Overlapping pair projectors on a graph of six sites and seven bonds

Each site has d states, and Pᵢⱼ projects two sites on the pair state (i,j) = Σₖ|kk⟩/√d. Enclose the lowest eigenvalue E₀ of
  (a) H = −3P₁₂ − P₁₃ − P₂₄ − 3P₃₅ − 3P₃₆ − 3P₄₅ − 3P₄₆, with d = 5
  (b) H = −4P₁₂ − 2P₁₃ − 2P₂₄ − 3P₃₅ − 3P₃₆ − 3P₄₅ − 3P₄₆, with d = 5
  (c) H = −P₁₂ − 4P₁₃ − 4P₂₄ − 2P₃₅ − 2P₃₆ − 2P₄₅ − 2P₄₆, with d = 4

Bounds, including intermediate ones, are rounded outwards (lower ones down, upper ones up). Percentages come from the rounded numbers as printed.

(a) Giving each term its own lowest eigenvalue, E₀ ≥ −17. Two projectors that share a site obey PP′P = P/d², so their ranges overlap by 1/d. Divide each bond's coupling into weights w for its two ends. Around one site, Σ wP is then at most the top eigenvalue of the Gram matrix with diagonal w and other entries √(ww′)/d. That matrix is diagonal plus rank one, so a number λ, no less than any w, is at least that eigenvalue if Σ w/(dλ − (d − 1)w) ≤ 1. Split −H into the left sides of
  (3/2)P₁₂ + (1/2)P₁₃ ≤ 1.53, as 1.5/1.65 + 0.5/5.65 ≤ 0.9976
  (3/2)P₁₂ + (1/2)P₂₄ ≤ 1.53, as 1.5/1.65 + 0.5/5.65 ≤ 0.9976
  (1/2)P₁₃ + 3P₃₅ + 3P₃₆ ≤ 3.64, as 0.5/16.2 + 3/6.2 + 3/6.2 ≤ 0.9987
  (1/2)P₂₄ + 3P₄₅ + 3P₄₆ ≤ 3.64, as 0.5/16.2 + 3/6.2 + 3/6.2 ≤ 0.9987
So E₀ ≥ −10.34.

For an upper bound, take a + b with a = (1,2)(3,5)(4,6), b = (1,2)(3,6)(4,5). Two such products, drawn together, form loops, and overlap by d^(loops − pairs). Pᵢⱼ multiplies that by 1 if i and j are an odd number of steps apart on a loop, by 1/d if an even number, and by 1/d² if on different loops. So
  ⟨a|H|a⟩ = −(9 + 8/25) = −233/25
  ⟨a|b⟩ = 1/5, ⟨a|H|b⟩ = −(1/5)(15 + 2/25) = −377/125
  ⟨b|H|b⟩ = −(9 + 8/25) = −233/25
and ⟨H⟩ = [−233/25 + 2·(−377/125) − 233/25]/[1 + 2·(1/5) + 1] = −10.28.

Hence −10.34 ≤ E₀ ≤ −10.28, a gap of 0.63% of the trial energy's depth below the spectrum's mean (at −17/25).

(b) Term by term, E₀ ≥ −20. Split −H into the left sides of
  2P₁₂ + P₁₃ ≤ 2.08, as 2/2.4 + 1/6.4 ≤ 0.9896
  2P₁₂ + P₂₄ ≤ 2.08, as 2/2.4 + 1/6.4 ≤ 0.9896
  P₁₃ + 3P₃₅ + 3P₃₆ ≤ 3.69, as 1/14.45 + 3/6.45 + 3/6.45 ≤ 0.9995
  P₂₄ + 3P₄₅ + 3P₄₆ ≤ 3.69, as 1/14.45 + 3/6.45 + 3/6.45 ≤ 0.9995
So E₀ ≥ −11.54.

For an upper bound, take a + b with a = (1,2)(3,5)(4,6), b = (1,2)(3,6)(4,5). So
  ⟨a|H|a⟩ = −(10 + 10/25) = −52/5
  ⟨a|b⟩ = 1/5, ⟨a|H|b⟩ = −(1/5)(16 + 4/25) = −404/125
  ⟨b|H|b⟩ = −(10 + 10/25) = −52/5
and ⟨H⟩ = [−52/5 + 2·(−404/125) − 52/5]/[1 + 2·(1/5) + 1] = −11.36.

Hence −11.54 ≤ E₀ ≤ −11.36, a gap of 1.7% of the trial energy's depth below the spectrum's mean (at −4/5).

(c) Term by term, E₀ ≥ −17. Split −H into the left sides of
  (1/2)P₁₂ + (1/2)P₁₃ ≤ 0.625, as 0.5/1 + 0.5/1 = 1
  (1/2)P₁₂ + (1/2)P₂₄ ≤ 0.625, as 0.5/1 + 0.5/1 = 1
  (7/2)P₁₃ + 2P₃₅ + 2P₃₆ ≤ 4.07, as 3.5/5.78 + 2/10.28 + 2/10.28 ≤ 0.9947
  (7/2)P₂₄ + 2P₄₅ + 2P₄₆ ≤ 4.07, as 3.5/5.78 + 2/10.28 + 2/10.28 ≤ 0.9947
So E₀ ≥ −9.39.

For an upper bound, take 4a + b + c with a = (1,3)(2,4)(5,6), b = (1,3)(2,5)(4,6), c = (1,6)(2,4)(3,5). So
  ⟨a|H|a⟩ = −(8 + 9/16) = −137/16
  ⟨a|b⟩ = 1/4, ⟨a|H|b⟩ = −(1/4)(10 + 2/4 + 5/16) = −173/64
  ⟨a|c⟩ = 1/4, ⟨a|H|c⟩ = −(1/4)(10 + 2/4 + 5/16) = −173/64
  ⟨b|H|b⟩ = −(6 + 11/16) = −107/16
  ⟨b|c⟩ = 1/16, ⟨b|H|c⟩ = −(1/16)(13 + 4/4) = −7/8
  ⟨c|H|c⟩ = −(6 + 11/16) = −107/16
and ⟨H⟩ = [16·(−137/16) + 8·(−173/64) + 8·(−173/64) − 107/16 + 2·(−7/8) − 107/16]/[16 + 8·(1/4) + 8·(1/4) + 1 + 2·(1/16) + 1] = −521/59 ≤ −8.8305.

Hence −9.39 ≤ E₀ ≤ −8.8305, a gap of 7.2% of the trial energy's depth below the spectrum's mean (at −17/16). Numerically (uncertified) E₀ ≈ −9.1242, so the upper bound has 52% of the slack.